Ground-state bootstrap of a triangle of quartic oscillators with a tail

On the whole of ℝ⁴, with ħ = 1, H = ½(p_x² + p_y² + p_z² + p_w²) + V and
  V = 0.5(x⁴ + y⁴ + z⁴ + w⁴) + [(x² − y²)² + (x² − z²)² + (y² − z²)² + (z² − w²)²] − 0.25(x + y + z + w).
Bound the ground energy E₀ on both sides.

Bounds, including derived ones, are rounded outwards (lower ones down, upper ones up). Widths and growth factors come from the printed numbers, and keep two significant digits.

Expanded, V = 2.5x⁴ − 2x²y² − 2x²z² + 2.5y⁴ − 2y²z² + 3.5z⁴ − 2z²w² + 1.5w⁴ − 0.25x − 0.25y − 0.25z − 0.25w. The ground state is invariant under (x, y) → (y, x). The partial derivatives of V are
  V_x = 10x³ − 4xy² − 4xz² − 0.25
  V_y = −4x²y + 10y³ − 4yz² − 0.25
  V_z = −4x²z − 4y²z + 14z³ − 4zw² − 0.25
  V_w = −4z²w + 6w³ − 0.25
Stationarity, ⟨[H, O]⟩ = 0, gives
  O = xp_x: ⟨p_x²⟩ = 10⟨x⁴⟩ − 4⟨x²y²⟩ − 4⟨x²z²⟩ − 0.25⟨x⟩
  O = zp_z: ⟨p_z²⟩ = −4⟨x²z²⟩ − 4⟨y²z²⟩ + 14⟨z⁴⟩ − 4⟨z²w²⟩ − 0.25⟨z⟩
  O = wp_w: ⟨p_w²⟩ = −4⟨z²w²⟩ + 6⟨w⁴⟩ − 0.25⟨w⟩
  O = p_x: 10⟨x³⟩ − 4⟨xy²⟩ − 4⟨xz²⟩ − 0.25 = 0
  O = p_z: −4⟨x²z⟩ − 4⟨y²z⟩ + 14⟨z³⟩ − 4⟨zw²⟩ − 0.25 = 0
  O = xp_z − zp_x: −14⟨x³z⟩ + 18⟨xz³⟩ − 4⟨xzw²⟩ − 0.25⟨x⟩ + 0.25⟨z⟩ = 0
So E₀ = ⟨ε⟩, with ε = 7.5x⁴ − 6x²y² − 6x²z² + 7.5y⁴ − 6y²z² + 10.5z⁴ − 6z²w² + 4.5w⁴ − 0.375x − 0.375y − 0.375z − 0.375w.

Every state has ⟨O†O⟩ ≥ 0, and the ground state also has ⟨O†[H, O]⟩ ≥ 0, as O cannot lower its energy. For O = ∂_x + W, with a polynomial W, these are ⟨P⟩ ≥ 0 and ⟨N⟩ ≥ 0, where
  P = xV_x + W² − W_x, N = ½V_xx − 2WV_x + 0.5|∇W|², and likewise in the other variables.

From below:
  O = ∂_x + x + 0.2x² − 0.1y² − 0.1z²: P₁ = 10.04x⁴ − 4.04x²y² − 4.04x²z² + 0.01y⁴ + 0.02y²z² + 0.01z⁴ + 0.4x³ − 0.2xy² − 0.2xz² + x² − 0.65x − 1
  O = ∂_y + y − 0.1x² + 0.2y² − 0.1z²: P₂ = 0.01x⁴ − 4.04x²y² + 0.02x²z² + 10.04y⁴ − 4.04y²z² + 0.01z⁴ − 0.2x²y + 0.4y³ − 0.2yz² + y² − 0.65y − 1
  O = ∂_z + z − 0.1x² − 0.1y² + 0.2z² − 0.1w²: P₃ = 0.01x⁴ + 0.02x²y² − 4.04x²z² + 0.02x²w² + 0.01y⁴ − 4.04y²z² + 0.02y²w² + 14.04z⁴ − 4.04z²w² + 0.01w⁴ − 0.2x²z − 0.2y²z + 0.4z³ − 0.2zw² + z² − 0.65z − 1
  O = ∂_w − 0.1 + w − 0.1z² + 0.2w²: P₄ = 0.01z⁴ − 4.04z²w² + 6.04w⁴ − 0.2z²w + 0.4w³ + 0.02z² + 0.96w² − 0.85w − 0.99
  ε − 0.5P₁ − 0.5P₂ − 0.5P₃ − 0.5P₄ = 2.47x⁴ − 1.97x²y² − 1.97x²z² − 0.01x²w² + 2.47y⁴ − 1.97y²z² − 0.01y²w² + 3.465z⁴ − 1.96z²w² + 1.475w⁴ − 0.2x³ + 0.1x²y + 0.1x²z + 0.1xy² + 0.1xz² − 0.2y³ + 0.1y²z + 0.1yz² − 0.2z³ + 0.1z²w + 0.1zw² − 0.2w³ − 0.5x² − 0.5y² − 0.51z² − 0.48w² − 0.05x − 0.05y − 0.05z + 0.05w + 1.995
This is 1.34 plus a sum of squares, whose exact Gram matrix has size 9.
Hence E₀ ≥ 1.34.

From above:
  O = ∂_x + 4.8x: N₅ = −96x⁴ + 38.4x²y² + 38.4x²z² + 15x² − 2y² − 2z² + 2.4x + 11.52
  O = ∂_y + 4.8y: N₆ = 38.4x²y² − 96y⁴ + 38.4y²z² − 2x² + 15y² − 2z² + 2.4y + 11.52
  O = ∂_z + 5.7z: N₇ = 45.6x²z² + 45.6y²z² − 159.6z⁴ + 45.6z²w² − 2x² − 2y² + 21z² − 2w² + 2.85z + 16.245
  O = ∂_w + 3.7w: N₈ = 29.6z²w² − 44.4w⁴ − 2z² + 9w² + 1.85w + 6.845
  −ε − 0.11N₅ − 0.11N₆ − 0.091N₇ − 0.14N₈ − 0.04V_x − 0.04V_y − 0.03V_z − 0.05V_w = 3.06x⁴ − 2.448x²y² − 2.3736x²z² + 3.06y⁴ − 2.3736y²z² + 4.0236z⁴ − 2.2936z²w² + 1.716w⁴ − 0.4x³ + 0.16x²y + 0.12x²z + 0.16xy² + 0.16xz² − 0.4y³ + 0.12y²z + 0.16yz² − 0.42z³ + 0.2z²w + 0.12zw² − 0.3w³ − 1.248x² − 1.248y² − 1.191z² − 1.078w² + 0.111x + 0.111y + 0.11565z + 0.116w − 4.930995
This is −7.6 plus a sum of squares, whose exact Gram matrix has size 9.
Hence E₀ ≤ 7.6.

Give weight 1 to x, y, z and w and weight 2 to each momentum. Both conditions, for all O up to a total weight, and stationarity, for products of two such O, form a semidefinite program in the moments. Its least and greatest ⟨H⟩ bound E₀, and its duals are checked exactly. The width between the bounds is relative to the zero-point energy, E₀ − min V ≈ 3.53.

constraints | free moments | lower | upper | width | seconds
⟨V⟩ with position moments only | 45 | −0.3751 | none | — | 0.06
weight 2, without ⟨O†[H, O]⟩ ≥ 0 | 39 | 1.48 | none | — | 0.09
weight 2 (19 operators) | 63 | 1.48 | 7.34 | 1.7 | 0.2
weight 3 (55 operators) | 235 | 3.122 | 3.45 | 0.093 | 10

Trial states give E₀ ≤ 3.167 (Hartree product) and E₀ ≤ 3.151 (20 oscillator states a variable).

With constraints left out at weight 3, each bound's distance from the opposite end of the best interval, [3.122, 3.151], grows by the factor in brackets:

restriction | lower | upper
no O above weight 2 mixes variables | 2.99 (×5.6) | 3.66 (×1.6)
no O above weight 2 mixes three variables | 3.122 (×1.0) | 3.45 (×1.0)
⟨O†O⟩ only without momenta | 0.17 (×100) | 6.67 (×11)
⟨O†O⟩ only to weight 2 | 1.48 (×58) | 7.16 (×12)
no O of weight 3 acts on x or y | 2.32 (×29) | 4.94 (×5.5)

The same constraints bound other means. The further columns are uncertified.

mean of | certified at weight 3 | a loose optimum at weight 2, without ⟨O†[H, O]⟩ ≥ 0 | Hartree product state
x | [0.026, 0.102] | 0.023 | 0.059
z | [−0.01, 0.12] | 0.017 | 0.052
w | [0.044, 0.117] | 0.036 | 0.076
x² | [0.228, 0.279] | 0.50 | 0.24
z² | [0.210, 0.274] | 0.50 | 0.23
w² | [0.263, 0.307] | 0.50 | 0.28
xy | [−0.025, 0.034] | 0.0016 | 0.0035
zw | [−0.022, 0.032] | 0.0018 | 0.0039
yw | [−0.020, 0.030] | 0.00082 | 0.0045

The covariance of x and y is in [−0.036, 0.034], which leaves its sign open. O = x − y − 0.04x² + 0.03xz + 0.01xw + 0.04y² − 0.03yz − 0.01yw − 0.21x³ + 0.21y³ has zero mean, ⟨O[H, O]⟩ ≤ 0.778 and ⟨O²⟩ ≥ 0.3145, so E₁ − E₀ ≤ 2.474 (diagonalization gives 1.793). The harmonic approximation min V + ½Σω, with min V ≈ −0.375 and ω ≈ 1.22, 1.87, 2.74, 3.08, gives 4.08, which is provably too high.